A moment hierarchy for spins 1 on a snub cube

All 24 sites have spin s = 1. H = Σ J Sᵢ·Sⱼ over 60 bonds:
J = 1 on the path 1–2–…–24, 1–3, 1–4, 1–5, 1–9, 2–9, 2–10, 2–15, 3–16, 3–17, 4–6, 4–17, 5–7, 5–8, 6–23, 6–24, 7–12, 7–24, 8–11, 8–12, 9–11, 10–14, 10–15, 11–13, 12–21, 13–20, 13–21, 14–19, 14–20, 15–19, 16–18, 16–19, 17–23, 18–22, 18–23, 20–22, 21–24, 22–24
It has 2.8×10¹¹ states and 24 site symmetries. Enclose its ground-state energy E₀.

Bounds are rounded outwards (lower ones down, upper ones up), and μ is rounded up. Gaps and percentages come from the printed bounds.

Luttinger–Tisza. The matrix J has det(x − J) = (x + 1)⁴(x − 5)(x² − 2x − 6)³(x² + 2x − 2)²(x³ + x² − 4x − 2)³. Its lowest eigenvalue is about −2.7321 (2-fold), so J + μ ⪰ 0 for μ = 2.733. Then H + ½Σ μSᵢ² is a sum of squares, and E₀ ≥ −½Σ μ s(s+1) = −½(24×2.733×2) ≥ −65.592. With s² instead, unentangled states have ⟨H⟩ ≥ −32.796.

Or split H into solvable pieces and their symmetry images, and add up the minima. S(A) sums the spins on the sites A:
  0.25 S₁·S(3,4,5,9) ≥ −0.25×1×(4 + 1) = −1.25 [24 images]
  0.25 S(1,2,3)² ≥ 0 [24 images]
Pairs in several pieces get their full J: 2×0.5 = 1 on 1–2; 0.5 + 2×0.25 = 1 on 1–3, 1–5 (and pairs equivalent by symmetry). Subtract the squares' s(s+1) terms, 18×2 = 36. So E₀ ≥ −24×1.25 − 36 = −66. Luttinger–Tisza's optimum would make 0.25 S₁·S(3,4,5,9) ≈ −1.37, below its minimum.

Singlets on 1–4, 2–15, 3–16, 5–7, 6–24, 8–11, 9–10, 12–21, 13–20, 14–19, 17–23, 18–22 give E₀ ≤ −12×2 = −24.

Matrix-product states of spin 0 keeping 10, 30, 100 and 300 multiplets (76 s) certify E₀ ≤ −38.787, −40.863, −41.885 and −42.197. From below, minimize ⟨H⟩ over moments that obey ⟨O†O⟩ ≥ 0 for O in a growing span of operators, and two commutator conditions that any ground state meets. Quadratics are Sᵢ·Sⱼ, Sᵢ×Sⱼ and the symmetric traceless tensors SᵢᵃSⱼᵇ (also with i = j). Gaps are relative to the best trial energy, −42.197:
  the identity and the 24 spins, which is Luttinger–Tisza with the best μ (16 moments, <0.1 s): E₀ ≥ −65.570, gap 55%
  + quadratics on the 60 bonds (311 moments, 0.3 s): E₀ ≥ −44.987, gap 6.6%
  + quadratics on 156 pairs within distance 2 (1250 moments, 4 s): E₀ ≥ −44.050, gap 4.4%
  + quadratics on all 276 pairs (1689 moments, 20 s): E₀ ≥ −43.871, gap 4.0%
  + ⟨[H, Sᵢ·Sⱼ×Sₖ]⟩ = 0 (1689 moments, 18 s): E₀ ≥ −43.853, gap 3.9%
  + ⟨[O†, [H, O]]⟩ ≥ 0 (1689 moments, 58 s): E₀ ≥ −43.670, gap 3.5%
So −1.8196 ≤ E₀/24 ≤ −1.7582. Entanglement gains at least −32.796 + 42.197 = 9.401, and the enclosure's width, 1.473, is 16% of that.

The quadratics gain 21.699 in reaching −43.871. That bound falls to −46.114 (10% of the gain lost) without Sᵢ·Sⱼ, falls to −53.860 (46% of the gain lost) without Sᵢ×Sⱼ and barely changes without the tensors.

Uncertified mean ⟨Sᵢ·Sⱼ⟩ in the last relaxation (trial state in brackets), for 168 of the 276 pairs:
  distance 1: −0.076 (0.026) on 12 pairs like 1–2, −0.610 (−0.602) on 24 pairs like 1–3, −1.171 (−1.170) on 24 pairs like 1–5
  distance 2: 0.717 (0.708) on 12 pairs like 1–6, 0.083 (0.080) on 24 pairs like 1–7, 0.872 (0.898) on 12 pairs like 1–8, 0.641 (0.642) on 24 pairs like 1–10
  distance 3: −0.416 (−0.416) on 24 pairs like 1–12
  distance 4: −0.507 (−0.585) on 12 pairs like 1–20
The pieces' gap of 56% arises as the trial state's unrounded correlations give 0.25 S₁·S(3,4,5,9) ≈ −0.89 against −1.25 and 0.25 S(1,2,3)² ≈ 0.63 against 0.

With ⟨H⟩ at most the trial energy, quadratics and commutators certify that in any ground state ⟨Sᵢ·Sⱼ⟩, averaged over the 12 pairs like 1–2, is in [−0.601, 0.334], which leaves its sign open. Likewise S(S+1) ≤ 9.1, so the total spin is at most 2.